Limits on short-range order in an alloy on the breathing square lattice

The infinite breathing square lattice has sites (0,0), (3,0), (0,3), (3,3), repeated with periods (7,0) and (0,7), with metric R² = x² + y². A fraction θ of the sites hold solute atoms (n = 1), and the rest host atoms (n = 0). Each symmetry class of pairs has a mean P = ⟨nᵢnⱼ⟩ and a Warren–Cowley parameter α = (P − θ²)/(θ − θ²).

class | R² | example | pairs per site
1 | 9 | (0,0) to (3,0) | 1
2 | 16 | (−4,0) to (0,0) | 1
3 | 18 | (0,0) to (3,3) | 1/2
4 | 25 | (−4,0) to (0,3) | 1

Bound α₄ from both sides, over all arrangements with (θ, α₁, α₂, α₃) = (1/2, −0.5, −0.5, 0.05), (1/4, 0.5, −0.3, 0.05) or (2/5, −0.05, 0.15, 0.35).

An inequality that holds in every state of a small cluster can be averaged over all the cluster's symmetry images. That makes it a linear constraint on the moments (θ, P₁, P₂, P₃, P₄) in any configuration, periodic or not. Below, a, b, c, … are the values on a cluster's sites, in order, and brackets give the classes of their pairs. Coexisting domains of periodic structures attain any weighted mean of their moments.

For (1/2, −0.5, −0.5, 0.05), P = (1 + α)/4.
Trivially P₁ ≥ 0, so α₁ ≥ −1. Let I be solute atoms only where x + y ≡ 0, 6 mod 7 (4-site cell), with moments (1/2, 0, 0, 1/2, 1/2). Pure I attains it.
On the pair a (0,0), b (3,0) [in class 1], L₁ = ⟨b(1−a)⟩ = θ − P₁ ≥ 0.
P₁ = θ − L₁ ≤ 1/2, so α₁ ≤ 1. Let II be the pure host, with moments (0, 0, 0, 0, 0). Let III be the pure solute, with moments (1, 1, 1, 1, 1). The mixture (1/2) II + (1/2) III attains it.

Now fix α₁ = −0.5, so that P₁ = 1/8.
Trivially P₂ ≥ 0, so α₂ ≥ −1. Let IV be solute atoms only where x + y ≡ 0, 3, 6 mod 14 (8-site cell), with moments (1/2, 1/2, 0, 1/2, 0). The mixture (3/4) I + (1/4) IV attains it.
On (−4,0), (0,0) [in class 2], L₂ = ⟨a(1−b)⟩ = θ − P₂ ≥ 0.
P₂ = θ − L₂ ≤ 1/2, so α₂ ≤ 1. Let V be solute atoms only where x + y ≡ 0 mod 2 (8-site cell), with moments (1/2, 0, 1/2, 1/2, 0). The mixture (1/8) II + (3/4) V + (1/8) III attains it.

Now fix α₂ = −0.5, so that P₁ = 1/8 and P₂ = 1/8.
On the right triangle a (0,0), b (3,0), c (0,3) [ab, ac in class 1; bc in 3], the integer N = a+b+c has ⟨N⟩ = 3θ and ⟨N²⟩ = 3θ + 4P₁ + 2P₃, so (N−1)(N−2) ≥ 0 gives L₃ = 1 − 3θ + 2P₁ + P₃ ≥ 0.
P₃ = 3θ + L₃ − 1 − 2P₁ ≥ 1/4, so α₃ ≥ 0. Let VI be solute atoms only where 2x + y ≡ 0, 2, 3, 13 mod 14 (8-site cell), with moments (1/2, 1/4, 0, 0, 1/4). The mixture (1/4) I + (1/4) V + (1/2) VI attains it.
On (0,0), (3,3) [in class 3], L₄ = ⟨b(1−a)⟩ = θ − P₃ ≥ 0.
P₃ = θ − L₄ ≤ 1/2, so α₃ ≤ 1. The mixture (1/8) II + (3/4) I + (1/8) III attains it.

Now fix α₃ = 0.05, so that P₁ = 1/8, P₂ = 1/8 and P₃ = 21/80.
On (−4,0), (0,0), (0,3) [bc in 1; ab in 2; ac in 4], (a+b+c−1)(a+b+c−2) ≥ 0 gives L₅ = 1 − 3θ + P₁ + P₂ + P₄ ≥ 0.
P₄ = 3θ + L₅ − 1 − P₁ − P₂ ≥ 1/4, so α₄ ≥ 0. The mixture (21/80) I + (1/4) V + (19/40) VI + (1/80) IV attains it.
On (−4,0), (0,3) [in class 4], L₆ = ⟨a(1−b)⟩ = θ − P₄ ≥ 0.
P₄ = θ − L₆ ≤ 1/2, so α₄ ≤ 1. Let VII be solute atoms only where 3x + y ≡ 0, 2, 3, 5 mod 14 (8-site cell), with moments (1/2, 1/4, 1/4, 0, 1/2). The mixture (1/160) II + (41/80) I + (19/40) VII + (1/160) III attains it. These bounds on α₄ span 50% of a lone pair's range, −1 to 1.

For (1/4, 0.5, −0.3, 0.05), P = (1 + 3α)/16, so P₁ = 5/32, P₂ = 1/160 and P₃ = 23/320.
Trivially P₄ ≥ 0, so α₄ ≥ −1/3. Let VIII be solute atoms only where 2x + y ≡ 0, 3, 14, 20 mod 21 (12-site cell), with moments (1/3, 1/6, 0, 0, 0). Let IX be solute atoms only where y ≡ 0 mod 7 (4-site cell), with moments (1/2, 1/4, 1/4, 0, 0). The mixture (13/40) II + (21/40) VIII + (3/320) V + (1/160) IX + (43/320) IV attains it.
On the sites of L₅, (a+b−c)(a+b−c−1) ≥ 0 gives L₇ = θ − P₁ + P₂ − P₄ ≥ 0.
P₄ = θ − P₁ + P₂ − L₇ ≤ 1/10, so α₄ ≤ 1/5. The mixture (1/2) II + (3/320) I + (53/160) VI + (1/40) VII + (43/320) IV attains it. These bounds on α₄ span 40% of a lone pair's range, −1/3 to 1.

For (2/5, −0.05, 0.15, 0.35), P = (4 + 6α)/25, so P₁ = 37/250, P₂ = 49/250 and P₃ = 61/250.
Trivially P₄ ≥ 0, so α₄ ≥ −2/3. The mixture (11/125) II + (42/125) VIII + (87/250) V + (11/125) IX + (7/50) IV attains it.
On the sites of L₅, (b+c−a)(b+c−a−1) ≥ 0 gives L₈ = θ + P₁ − P₂ − P₄ ≥ 0.
P₄ = θ + P₁ − P₂ − L₈ ≤ 44/125, so α₄ ≤ 4/5. The mixture (27/100) II + (63/250) I + (12/125) V + (39/125) VII + (7/100) III attains it. These bounds on α₄ span 88% of a lone pair's range, −2/3 to 1.

The searches whose results were kept took under 0.01 s, with candidate clusters and inequalities already listed.